A moment hierarchy for spins 1 on a centred icosahedron

All 13 sites have spin s = 1. H = Σ J Sᵢ·Sⱼ over 42 bonds:
J = 1 on the path 1–2–…–13, 1–3, 1–6, 1–10, 1–12, 1–13, 2–4, 2–9, 2–10, 2–13, 3–5, 3–6, 3–13, 4–8, 4–9, 4–13, 5–7, 5–8, 5–13, 6–12, 6–13, 7–11, 7–12, 7–13, 8–11, 8–13, 9–11, 9–13, 10–12, 10–13, 11–13
It has 1,594,323 states and 120 site symmetries. Enclose its ground-state energy E₀.

Bounds are rounded outwards (lower ones down, upper ones up). Gaps and percentages come from the printed bounds.

Luttinger–Tisza. As a matrix, J + diag(μ) ⪰ 0 for μ = 2.24 on {1…12} and 1.66 on {13}. Then H + ½Σ μSᵢ² is a sum of squares, and E₀ ≥ −½Σ μ s(s+1) = −½(12×2.24×2 + 1.66×2) ≥ −28.540. With s² instead, unentangled states have ⟨H⟩ ≥ −14.270.

Or split H into solvable pieces and their symmetry images, and add up the minima. S(A) sums the spins on the sites A:
  0.1 S(1,2,3,13)² ≥ 0 [20 images]
  0.15 S(1,2,3)² ≥ 0 [20 images]
Pairs in several pieces get their full J: 2×0.3 + 2×0.2 = 1 on 1–2; 5×0.2 = 1 on 1–13 (and pairs equivalent by symmetry). Subtract the squares' s(s+1) terms, 17×2 = 34. So E₀ ≥ −34.

Singlets on 1–13, 2–9, 3–5, 4–8, 6–12, 7–11 give E₀ ≤ −6×2 = −12.

Matrix-product states of spin 0 keeping 10, 30, 100 and 141 multiplets (5 s) certify E₀ ≤ −18.726, −19.644, −19.836 and −19.839. From below, minimize ⟨H⟩ over moments that obey ⟨O†O⟩ ≥ 0 for O in a growing span of operators, and two commutator conditions that any ground state meets. Quadratics are Sᵢ·Sⱼ, Sᵢ×Sⱼ and the symmetric traceless tensors SᵢᵃSⱼᵇ (also with i = j). Gaps are relative to the best trial energy, −19.839:
  the identity and the 13 spins, which is Luttinger–Tisza with the best μ (4 moments, <0.1 s): E₀ ≥ −28.492, gap 44%
  + quadratics on the 42 bonds (43 moments, 0.1 s): E₀ ≥ −21.633, gap 9.0%
  + quadratics on all 78 pairs (56 moments, 0.1 s): E₀ ≥ −21.086, gap 6.3%
  + ⟨[H, Sᵢ·Sⱼ×Sₖ]⟩ = 0 (56 moments, <0.1 s): E₀ ≥ −21.080, gap 6.3%
  + ⟨[O†, [H, O]]⟩ ≥ 0 (56 moments, 0.3 s): E₀ ≥ −20.939, gap 5.5%
  + Sᵢ(Sⱼ·Sₖ) and Sᵢ·Sⱼ×Sₖ on connected sites (608 moments, 3 s): E₀ ≥ −20.466, gap 3.2%
So −1.5744 ≤ E₀/13 ≤ −1.5260. Entanglement gains at least −14.27 + 19.839 = 5.569, and the enclosure's width, 0.627, is 11% of that.

The quadratics gain 7.406 in reaching −21.086. That bound falls to −22.156 (14% of the gain lost) without Sᵢ·Sⱼ, falls to −25.572 (61% of the gain lost) without Sᵢ×Sⱼ and barely changes without the tensors.

Uncertified mean ⟨Sᵢ·Sⱼ⟩ in the last relaxation (trial state in brackets):
  distance 1: −0.609 (−0.595) on 30 pairs like 1–2, −0.183 (−0.167) on 12 pairs like 1–13
  distance 2: 0.427 (0.382) on 30 pairs like 1–4, −0.869 (−0.770) on 6 pairs like 1–8
The pieces' gap of 71% arises as the trial state's unrounded correlations give 0.1 S(1,2,3,13)² ≈ 0.34 against 0 and 0.15 S(1,2,3)² ≈ 0.36 against 0.

With ⟨H⟩ at most the trial energy, quadratics and commutators certify that in any ground state ⟨Sᵢ·Sⱼ⟩, averaged over the 12 pairs like 1–13, is in [−0.328, −0.035], out of [−2, 1]. Likewise S(S+1) ≤ 5.7, so the total spin is at most 1.